Hexadecapole sum rules for the m = 4 state of planar hydrogen, and the bounds that they give

In atomic units and the continuum, H = −½∇² − 1/r in the plane, and ψ is its nodeless state with m = 4, of energy E = −2/81. The operator W = (x + iy)⁴ raises its angular momentum by 4. Let w be the weights of the normalized Wψ on the levels of H, continuum included, and ω their energies above E, in units of 2|E|. From the sums t_k = Σw/ωᵏ, bound the weight w₁ of the lowest line; and X = Σww′/(ω + ω′), this channel's dispersion sum for two such systems. Bounds are rounded outwards. Widths are taken from the printed bounds; other table entries, intermediate steps and diagnostics use unrounded values.

With s = 2r/9, the reduced radial function of Wψ is g = s^(17/2) e⁻ˢ, with the moments ⟨s⁻²⟩ = 1/68, ⟨s⁻¹⟩ = 2/17, ⟨s⟩ = 9, ⟨s²⟩ = 171/2 and ⟨s³⟩ = 855. In its channel, K = (H − E)/(2|E|) acts as K sʲg = [(j + 4)sʲ⁻¹ − ½j(j + 16)sʲ⁻²]g. Its lowest levels are ω₁ = ½(1 − (9/17)²) = 104/289 and ω₂ = ½(1 − (9/19)²) = 140/361, and the continuum starts at ½. Since Kg = 4g/s, t₋₁ = 8/17 and t₋₂ = 4/17.

Inverse powers stay polynomial (Dalgarno–Lewis). Matching from the top power down gives K⁻¹g = (17/40 + s/5)g, K⁻²g = (697/1600 + 41s/200 + s²/30)g and K⁻³g = (277559/448000 + 16327s/56000 + 159s²/2800 + s³/210)g. So t₁ = 17/40 + 9/5 = 89/40, t₂ = ‖K⁻¹g‖²/‖g‖² = 289/1600 + 153/100 + 171/50 = 8209/1600, and likewise t₃ = 778889/64000, t₄ = 75605569/2560000 and t₅ = 52337068943/716800000. All sums to t₁₈ take 30 ms in exact arithmetic. They are moments in u = 1/ω, which lies between 0 and 289/104. Gauss's rule with k free nodes matches 2k moments, and Radau's, with one more node fixed, matches 2k + 1. If a function's next derivative keeps one sign, so does the error of either.

Under the weights w, u has mean 89/40 and variance 8209/1600 − (89/40)² = 9/50. Cantelli's inequality limits the line at u₁ = 289/104 to w₁ ≤ (9/50)/(9/50 + (36/65)²) = 169/457 ≈ 0.3699. Every other state has u ≤ u₂ = 361/140, where u(u − u₂) ≤ 0. So w₁ ≥ (t₂ − u₂t₁)/(u₁(u₁ − u₂)) = (−1359/2240)/(210681/378560) = −25519/23409 ≈ −1.091, which says nothing. Higher rungs use the best p(u)² of degree 2k from above, and u(u − u₂)p(u)² from below.
k | last sum used | lower | upper | width/w₁
1 | t₂ | 0 | 0.370 | 222%
2 | t₄ | 0.003 | 0.237 | 140%
3 | t₆ | 0.134 | 0.193 | 35%
4 | t₈ | 0.159 | 0.176 | 10%
5 | t₁₀ | 0.1651 | 0.1700 | 2.9%
6 | t₁₂ | 0.1664 | 0.1679 | 0.90%
The closed-form spectrum gives w₁ = 0.166911 to six digits (uncertified).

For X, the kernel uu′/(u + u′) has negative even derivatives in each variable, so Gauss's rule for w is too high. That for wω, with the kernel u²u′²/(u + u′), is too low. One node each gives 1/(2t₋₁) = 17/16 ≤ X ≤ t₁/2 = 89/80. Two nodes for w are the roots of 1007/240 − 503u/120 + u², with 0.3544 at 1.652 and 0.6456 at 2.539. So X ≤ 0.3544²×0.82617 + 2×0.3544×0.6456×1.0010 + 0.6456²×1.2697 ≈ 1.092. For wω they are 0.1795 at 1.538 and 0.2911 at 2.487.
k | last sum used | lower | upper | width/X
1 | t₁ | 1.062 | 1.113 | 4.7%
2 | t₃ | 1.09013 | 1.09103 | 0.083%
3 | t₅ | 1.090662 | 1.090684 | 0.0020%
4 | t₇ | 1.09067525 | 1.09067581 | 5.1×10⁻⁵%
The closed-form spectrum gives X = 1.09068 to six digits (uncertified).